Pair binding on a seven-site cluster with 11 bonds in the repulsive Hubbard model, over a range of U

The seven sites have one orbital each, and the 11 bonds are 1–2–…–7, 1–4, 1–5, 2–5, 3–5 and 5–7. The Hamiltonian is H = −t Σ hᵢⱼ + U Σ nᵢ↑nᵢ↓, where hᵢⱼ = Σσ (c†ᵢσ cⱼσ + h.c.) hops along a bond. Here t = 1, so energies are in units of t.

E(N) is the lowest energy of this finite model with N electrons, and Δ = E(6) + E(4) − 2E(5) is negative when a pair binds. What is its sign throughout 3 ≤ U ≤ 8?

Lower bounds are rounded down, intervals where Δ's sign is proved are rounded inwards, and those that contain a change of sign outwards. Percentages come from the printed intervals.

The one-electron levels are −3.489, −1.289, 0 (twice), 1, 1.778 and 2, so five free electrons leave an open shell, with one in the two orbitals at 0. Values on a grid prove nothing in between, but each E is a minimum of functions linear in U, and so is concave. It therefore lies above the chord through any two lower bounds, between their points, and below the straight line ⟨H(U)⟩ of any one trial state, whose slope is that state's number of doubly occupied sites. The lower bounds below come from verified Cholesky factorizations (the numbers of multiplets are 441 for N = 4, 735 for N = 5 and 1225 for N = 6; 1.5 s in all), and the lines from the lowest state at each point, rounded upwards.

U | E(4) ≥ | line above E(4) | E(5) ≥ | line above E(5) | E(6) ≥ | line above E(6)
3 | −8.1523 | −9.147 + 0.3317U | −7.6806 | −9.0145 + 0.4447U | −7.2482 | −8.9051 + 0.5524U
3.48 | −8.0010 | −9.0427 + 0.2994U | −7.4779 | −8.8722 + 0.4007U | −6.9956 | −8.7396 + 0.5012U
4 | −7.8535 | −8.9278 + 0.2687U | −7.2807 | −8.7145 + 0.3585U | −6.7480 | −8.5556 + 0.452U
5 | −7.6103 | −8.7092 + 0.2198U | −6.9573 | −8.4132 + 0.2912U | −6.3373 | −8.2001 + 0.3726U
6 | −7.4103 | −8.5016 + 0.182U | −6.6933 | −8.1269 + 0.239U | −5.9973 | −7.8563 + 0.3099U
6.5 | −7.3233 | −8.4035 + 0.1663U | −6.5794 | −7.992 + 0.2174U | −5.8491 | −7.6919 + 0.2836U
7 | −7.2438 | −8.3097 + 0.1523U | −6.4756 | −7.8633 + 0.1983U | −5.7134 | −7.5334 + 0.2601U
8 | −7.1036 | −8.1349 + 0.129U | −6.2939 | −7.6246 + 0.1664U | −5.4740 | −7.2359 + 0.2203U

The lines above the mean of E(4) and E(6) from U = 5 and 6 meet at U ≈ 5.4866, at a height of −6.8295. The rival chord, under E(5), is at −6.8288 there and clears both ends too, so Δ < 0 on that whole interval. Between U = 7 and 8, the chord under E(5) minus the line −7.92155 + 0.2062U above the mean of E(4) and E(6) goes from 0.00255 to −0.02195, which gives Δ < 0 from 7 up to 7.10. Between U = 8 and 7, the chord under the mean of E(4) and E(6) minus the line −7.6246 + 0.1664U above E(5) goes from 0.0046 to −0.0188, which gives Δ > 0 from 8 down to 7.81. The points were chosen one at a time, each near the middle of a stretch that was still open, skipping any where Δ is numerically near 0 at both ends. Using every interval's chords and the lines from its two ends, they decide this much:

point added | proved | share of the range left open
3 and 8 | Δ < 0 on (3, 3.11); Δ > 0 on (7.97, 8) | 97%
6 | Δ < 0 on (3, 3.17) and (5.89, 6.21); Δ > 0 on (7.89, 8) | 88%
4 | Δ < 0 on (3, 3.45), (3.51, 4.29) and (5.8, 6.21); Δ > 0 on (7.89, 8) | 65%
7 | Δ < 0 on (3, 3.45), (3.51, 4.29), (5.8, 6.35) and (6.78, 7.1); Δ > 0 on (7.81, 8) | 54%
5 | Δ < 0 on (3, 3.45), (3.51, 6.35) and (6.78, 7.1); Δ > 0 on (7.81, 8) | 24%
6.5 | Δ < 0 on (3, 3.45) and (3.51, 7.1); Δ > 0 on (7.81, 8) | 15%
3.48 | Δ < 0 on (3, 7.1); Δ > 0 on (7.81, 8) | 14%

Δ changes sign somewhere in 7.10 ≤ U ≤ 7.81. Repulsion alone thus binds a pair here: at U = 3.48, two copies of the cluster gain at least 0.0404 (in units of t) by holding 4 and 6 electrons instead of 5 each.